Sums of squares for the gap of a 5-state chain with a matrix-product ground state

On an infinite chain with the states |0⟩, |1⟩, |2⟩, |3⟩, |4⟩, Ω has amplitudes ⋯A(s₁)A(s₂)⋯, where
A(0) = [[1,0,0], [0,1,0], [0,0,−1]]
A(1) = [[0,3,0], [0,0,2], [0,0,0]]
A(2) = [[0,0,0], [1,0,0], [0,1,0]]
A(3) = [[0,0,0], [0,0,0], [1,0,0]]
A(4) = [[0,1,0], [0,0,−1], [0,0,0]]
In H = Σhᵢ, each h projects 2 adjacent sites on the kernel of their density matrix in Ω. Bound the bulk gap Δ.

All bounds are rounded outwards (lower ones down, upper ones up). The percentage width comes from the printed bounds.

The entries of A(s₁)A(s₂) give the 2-site states that occur in Ω:
(1,1): |00⟩ + 3|12⟩ + |42⟩
(1,2): 3|01⟩ + |04⟩ + 3|10⟩ + |40⟩
(1,3): 6|11⟩ − 3|14⟩ + 2|41⟩ − |44⟩
(2,1): |02⟩ + 2|13⟩ + |20⟩ − |43⟩
(2,2): |00⟩ + 2|12⟩ + 3|21⟩ + |24⟩ − |42⟩
(2,3): 2|01⟩ − |04⟩ − 2|10⟩ + |40⟩
(3,1): −|03⟩ + |22⟩ + |30⟩
(3,2): −|02⟩ + |20⟩ + 3|31⟩ + |34⟩
(3,3): |00⟩ + 2|21⟩ − |24⟩
They span 9 of 25 dimensions. Products of length 2 span all 3×3 matrices and 3 sites have exactly 9 zero-energy states. So on any longer stretch those differ only by their end indices, and Ω is the infinite chain's only one. The range of h, split into the parts P that it does not mix, is the orthogonal complement, spanned by these orthogonal vectors (squared norms in brackets):
P₁: φ₁ = |23⟩ (1)
P₂: φ₂ = |32⟩ (1)
P₃: φ₃ = |33⟩ (1)
P₄: φ₄ = |12⟩ − |21⟩ − 2|24⟩ − 3|42⟩ (15); φ₅ = 15|00⟩ − 4|12⟩ − 5|21⟩ + 5|24⟩ − 3|42⟩ (300)
P₅: φ₆ = |01⟩ + 2|04⟩ − |10⟩ − 2|40⟩ (10); φ₇ = |01⟩ − 3|04⟩ + |10⟩ − 3|40⟩ (20)
P₆: φ₈ = |02⟩ − |13⟩ + |20⟩ (3); φ₉ = |02⟩ − |20⟩ + |31⟩ − |34⟩ (4); φ₁₀ = |02⟩ − |20⟩ + 2|34⟩ (6); φ₁₁ = |02⟩ + 2|13⟩ + |20⟩ + 6|43⟩ (42)
P₇: φ₁₂ = |03⟩ + |22⟩ (2); φ₁₃ = |03⟩ − |22⟩ + 2|30⟩ (6)
P₈: φ₁₄ = |14⟩ + |41⟩ − |44⟩ (3); φ₁₅ = |11⟩ + |14⟩ − 2|41⟩ − |44⟩ (7); φ₁₆ = 12|11⟩ + 19|14⟩ + 4|41⟩ + 23|44⟩ (1050)

The transfer map E(X) = ΣA(s)XA(s)ᵀ is [[1,10,0], [1,1,5], [1,1,1]] on X₁₁,X₂₂,X₃₃, [[1,5], [1,−1]] on X₁₂,X₂₃ (likewise transposed) and −1 on X₁₃ (likewise transposed). From (x + 1)²(x − 6)(x² + 3x + 6)(x² − 6)² = 0 its top eigenvalue is λ = 6, with left eigenvector L = diag(2, 5, 5) and right R = diag(10, 5, 3). The next in modulus is 2.45, so the correlation length is 1.12.

Upper bound. Superpose, with phases zˣ = e^(ikx), the states in which site x has B in place of A, where B(0) = e₂₂ + e₃₃, B(1) = 4e₁₂, B(2) = 0, B(3) = −e₃₁, B(4) = e₁₂ in matrix units eᵢⱼ. A term of H feels only the copies with B under it, and each φ with N ≠ 0 contributes:
φ | N = ⟨φ|BA + zAB⟩ | tr(N†LNR)/‖φ‖²
φ₄ | e₁₁ − 6ze₂₂ | 184/3
φ₅ | −19e₁₁ + 15e₂₂ + (−15−15z)e₃₃ | 3919/60 + (45/2) cos k
φ₆ | (−6+z)e₁₂ | 37 − 12 cos k
φ₇ | (1+z)e₁₂ + (5+5z)e₂₃ | 77/2 + (77/2) cos k
φ₈ | (1+2z)e₂₁ + (1+z)e₃₂ | 100 + (250/3) cos k
φ₉ | e₂₁ + (−1+2z)e₃₂ | 175/4 − 25 cos k
φ₁₀ | e₂₁ + (−1+z)e₃₂ | 50/3 − (25/3) cos k
φ₁₁ | (1+2z)e₂₁ + (1+z)e₃₂ | 50/7 + (125/21) cos k
φ₁₂ | (1+z)e₃₁ | 50 + 50 cos k
φ₁₃ | (−1+z)e₃₁ | 50/3 − (50/3) cos k
φ₁₄ | −e₁₃ | 2
φ₁₅ | e₁₃ | 6/7
φ₁₆ | 5e₁₃ | 1/7
The sum 92269/210 + (968/7) cos k, over λ²tr(LR) = 2160, is the energy per site: 0.1714 at k = 2π/3. Less their component 1/4 along Ω, copies 0,1,2,3 sites apart overlap by 95/144, −1/9, −101/864, 133/1728, and the Fourier sum of all overlaps is the squared norm per site, 184/171. So Δ ≤ 0.160. The single mode Σₓe^(ikx)(Oₓ − ⟨O⟩)Ω with O = |1⟩⟨4| and k = 2π/3 gives 0.287. Optimizing B on 1, 2, 3 sites (36, 180, 900 parameters, 9 s) gives Δ ≤ 0.136, 0.103, 0.0996 at k = 35π/48.

Lower bounds. Let εₘ be the least nonzero level of m consecutive terms with open ends. Terms more than 1 apart commute, so their products are ≥ 0, and ‖h‖ ≤ 1. Squaring the block and adding its translates, as Knabe did, then gives Δ ≥ (mεₘ − 1)/(m − 1), which no length below makes positive. More flexibly, a semidefinite program makes Σᵢⱼhᵢhⱼ/(m − |i − j|) − γΣhᵢ/m + Y⊗1 − 1⊗Y ≥ 0 on the block, where Y acts on the excited states of m − 1 terms, within each class of strings that they connect. Over all translates Y cancels and only distant products are missing, so H² ≥ γH and Δ ≥ γ.
m | largest matrix | εₘ ≥ | unknowns in Y | γ | seconds
2 | 25 | 0.0231 | 28 | fails (≈ −0.74) | 0.08
3 | 100 | 0.0693 | 945 | 0.0120 | 1

What mattered at m = 3. Each version of that inequality is limited by a worst block state (uncertified), whose products at distance 0, 1, … add up to about the best γ, in units of its energy. With Y = 0 it has 18, 54, 28% of its energy on successive terms, whereas Y forces equal shares.
version | % of its energy in the leading parts of h | products by distance | γ
Y = 0 | P₆: 41, P₄: 25, P₅: 14, P₇: 13, the rest: 7 | 1.000, −1.425, 0.108 | none
no products beyond distance 1 | P₅: 28, P₆: 25, P₄: 23, P₈: 15, the rest: 9 | 1.000, −1.337 | none
full | P₆: 31, P₄: 26, P₅: 22, P₈: 11, the rest: 10 | 1.0000, −1.1081, 0.1202 | 0.0120
The best trial state puts <1, <1, ≈0, 29, 25, 29, 8, 9% of its energy in P₁, P₂, P₃, P₄, P₅, P₆, P₇, P₈.

So 0.0120 ≤ Δ ≤ 0.0996, a width of 88% of the upper bound. A ring of 6 sites has gap 0.101 (uncertified), but these bounds are for the infinite chain.